Three qubits on a triangle with Heisenberg exchange, and two modes with transverse coupling

With Pauli matrices X, Y, Z and untruncated oscillators a and b, in units of a's quantum,
H = 1.5(Z₁ + Z₂ + Z₃) + 0.25(X₁X₂ + Y₁Y₂ + Z₁Z₂ + X₁X₃ + Y₁Y₃ + Z₁Z₃ + X₂X₃ + Y₂Y₃ + Z₂Z₃) + a†a + 0.5b†b + 0.4(X₁ + X₂ + X₃)(a + a†) + 0.4X₂(b + b†).
Bound the ground energy E from below, by sums of squares and by constraints on the ground state's moments.

Bounds are rounded outwards (lower ones down, upper ones up). Gaps and percentages come from the printed numbers, unless stated otherwise.

H is real and commutes with Z₁Z₂Z₃(−1)^(a†a + b†b) and the relabelling (3 → 1, 1 → 3). A Ritz state with up to 10 quanta gives E ≤ −3.9785505, which is S ≈ 0.229 below the uncoupled level at −3.750. Dropping the squares A†A with A = 0.4(X₁ + X₂ + X₃) + a and 0.5A†A with A = 0.8X₂ + b leaves −0.8 + 1.5(Z₁ + Z₂ + Z₃) − 0.07(X₁X₂ + X₁X₃ + X₂X₃) + 0.25(Y₁Y₂ + Z₁Z₂ + Y₁Y₃ + Z₁Z₃ + Y₂Y₃ + Z₂Z₃), so E ≥ −4.6068, a gap of 2.7 S.

Any other squares A†A may be dropped too, if what remains acts on the qubits alone. Letting A combine a, a†, b, b† and qubit operators of the same symmetry gives −3.9944, closing 97% of that gap. Further terms in A, the best pair first, with the runners-up in brackets:
Z₂b and Z₂b†: −3.9837, 99% closed (in their place, the pair with Z₂a would reach about −3.9877 and that with Z₁Z₂Z₃b −3.9879).
Z₁Z₂Z₃a and Z₁Z₂Z₃a†: −3.9811, 99.6% closed (in their place, the pair with X₁X₃a would reach about −3.9819 and that with Z₂a −3.9820).

Pruned and rounded, such a certificate is H = R + Σ Qᵢⱼvᵢ†vⱼ, with Q positive semidefinite and given by its lower triangle:
v = (X₁ + X₃, i(Y₁ + Y₃), X₂, iY₂, a, a†, b, b†),
Q = [0.33; −0.309, 0.303; 0.132, −0.126, 0.622; −0.114, 0.118, −0.501, 0.431; 0.255, −0.154, 0.261, −0.14, 0.89; 0.145, −0.154, 0.139, −0.14, 0, 0.11; −0.006, −0.014, 0.253, −0.143, −0.046, 0.015, 0.437; 0.006, −0.014, 0.147, −0.143, −0.015, 0.046, 0, 0.063].
Expanding reproduces H's terms with oscillators, for example:
X₁a: 0.255 + 0.145 = 0.4
X₂a: 0.261 + 0.139 = 0.4
X₂b: 0.253 + 0.147 = 0.4
a†a: 0.89 + 0.11 = 1
b†b: 0.437 + 0.063 = 0.5
iY₁a: 0.154 − 0.154 = 0
iY₂a: 0.14 − 0.14 = 0
X₁b: −0.006 + 0.006 = 0
iY₁b: 0.014 − 0.014 = 0
iY₂b: 0.143 − 0.143 = 0
What remains is R = −2.492 + 0.882(Z₁ + Z₃) + 0.498Z₂ − 0.014(X₁X₂ − Y₁Y₂ + X₂X₃ − Y₂Y₃) + 0.25(Z₁Z₂ + Z₁Z₃ + Z₂Z₃) − 0.41X₁X₃ − 0.356Y₁Y₃, whose lowest eigenvalue gives E ≥ −4.009. This short version closes 95% of the first gap.

Allowing every A that is linear in the oscillators is the same as minimizing ⟨H⟩ over moments of degree 2 with all ⟨A†A⟩ ≥ 0, and gives −3.97948. An eigenstate also has ⟨[H, O]⟩ = 0, which that optimum violates. Of the most violated cases, these four gain most, with shares from unrounded bounds:
[H, X₁X₂b²] = −0.8X₁b − X₁X₂b² + 3i(X₁Y₂b² + Y₁X₂b²) + 0.5i(X₁Y₂Z₃b² − X₁Z₂Y₃b² + Y₁X₂Z₃b² − Z₁X₂Y₃b²) has the mean 0.043. Imposed alone, it closes 21% of what is left.
[H, X₁b] = −0.4X₁X₂ − 0.5X₁b + 3iY₁b + 0.5i(Y₁Z₂b − Z₁Y₂b + Y₁Z₃b − Z₁Y₃b) has the mean −0.0073. Imposed alone, it closes 4.6% of what is left.
[H, X₁Z₂b] = −0.4iX₁Y₂ + 0.5i(Y₁b − Y₂b) − 0.5X₁Z₂b + 3iY₁Z₂b + 0.5i(X₁X₂Y₃b − X₁Y₂X₃b + Y₁Z₂Z₃b − Z₁Z₂Y₃b) − 0.8i(X₁Y₂ab + X₁Y₂a†b + X₁Y₂b² + X₁Y₂b†b) has the mean −0.0080. Imposed alone, it closes 4.1% of what is left.
[H, Z₁X₂b] = −0.4Z₁ − 0.5i(Y₁b − Y₂b) − 0.5Z₁X₂b + 3iZ₁Y₂b + 0.5i(X₁X₂Y₃b − Y₁X₂X₃b + Z₁Y₂Z₃b − Z₁Z₂Y₃b) − 0.8i(Y₁X₂ab + Y₁X₂a†b) has the mean −0.0077. Imposed alone, it closes 3.6% of what is left.
A ground state has ⟨O†[H, O]⟩ ≥ 0 as well, since O cannot lower its energy. The cases that limit the fourth moments are
O = a²: ⟨0.8(X₁a†²a + X₂a†²a + X₃a†²a) + 2a†²a²⟩ ≤ 0.
O = ab: ⟨0.4(X₂a†b†a + X₁a†b†b + X₂a†b†b + X₃a†b†b) + 1.5a†b†ab⟩ ≤ 0.
O = b²: ⟨0.8X₂b†²b + b†²b²⟩ ≤ 0.

In the table O runs over the products whose commutator fits the degree, and ⟨Oᵢ†[H, Oⱼ]⟩ is a positive matrix. A row keeps the bound from a subset of its constraints if that came out higher.
constraints | moments | lower bound | gap/S | time
degree 2: squares | 161 | −3.97948 | 0.0041 | 50 ms
and [H, O] | 161 | −3.97879 | 0.0010 | 60 ms
and O†[H, O] | 161 | −3.97879* | 0.0010 | 0.4 s
degree 4: squares alone | 723 | −3.97948 | 0.0041 | 2 s
and O†[H, O] for O = a², ab, b² | 723 | −3.978567 | 7.2e-5 | 2 s
and [H, O] | 723 | −3.9785554 | 2.1e-5 | 2 s
and O†[H, O] | 723 | −3.9785554* | 2.1e-5 | 40 s
*Proved, but the solver was too inaccurate to tell whether these constraints give more.
Squares of degree 4 alone gain nothing, as their quartic terms cannot cancel. The solver's residuals are bounded with the ground state's ‖aᵏψ‖ ≤ 1.2ᵏ and ‖bᵏψ‖ ≤ 0.8ᵏ, which follow from taking those powers for O. Maximizing ⟨H⟩ under the last row's constraints gives E ≤ −3.9743 with no trial state.

With ⟨H⟩ held below the Ritz bound, the sixth row encloses these moments of the equal mixture of ground states:
moment | first row's optimum (uncertified) | proved
⟨Z₁⟩ | −0.969 | [−0.9688, −0.9687]
⟨Z₂⟩ | −0.886 | [−0.8894, −0.8893]
⟨X₁X₂⟩ | 0.065 | [0.0652, 0.0653]
⟨Y₁Y₂⟩ | −0.012 | [−0.0116, −0.0115]
⟨Z₁Z₂⟩ | 0.860 | [0.8630, 0.8631]
⟨X₁X₃⟩ | 0.065 | [0.0655, 0.0656]
⟨Y₁Y₃⟩ | −0.006 | [−0.0060, −0.0059]
⟨Z₁Z₃⟩ | 0.940 | [0.9403, 0.9404]
⟨X₁a⟩ | −0.150 | [−0.1503, −0.1502]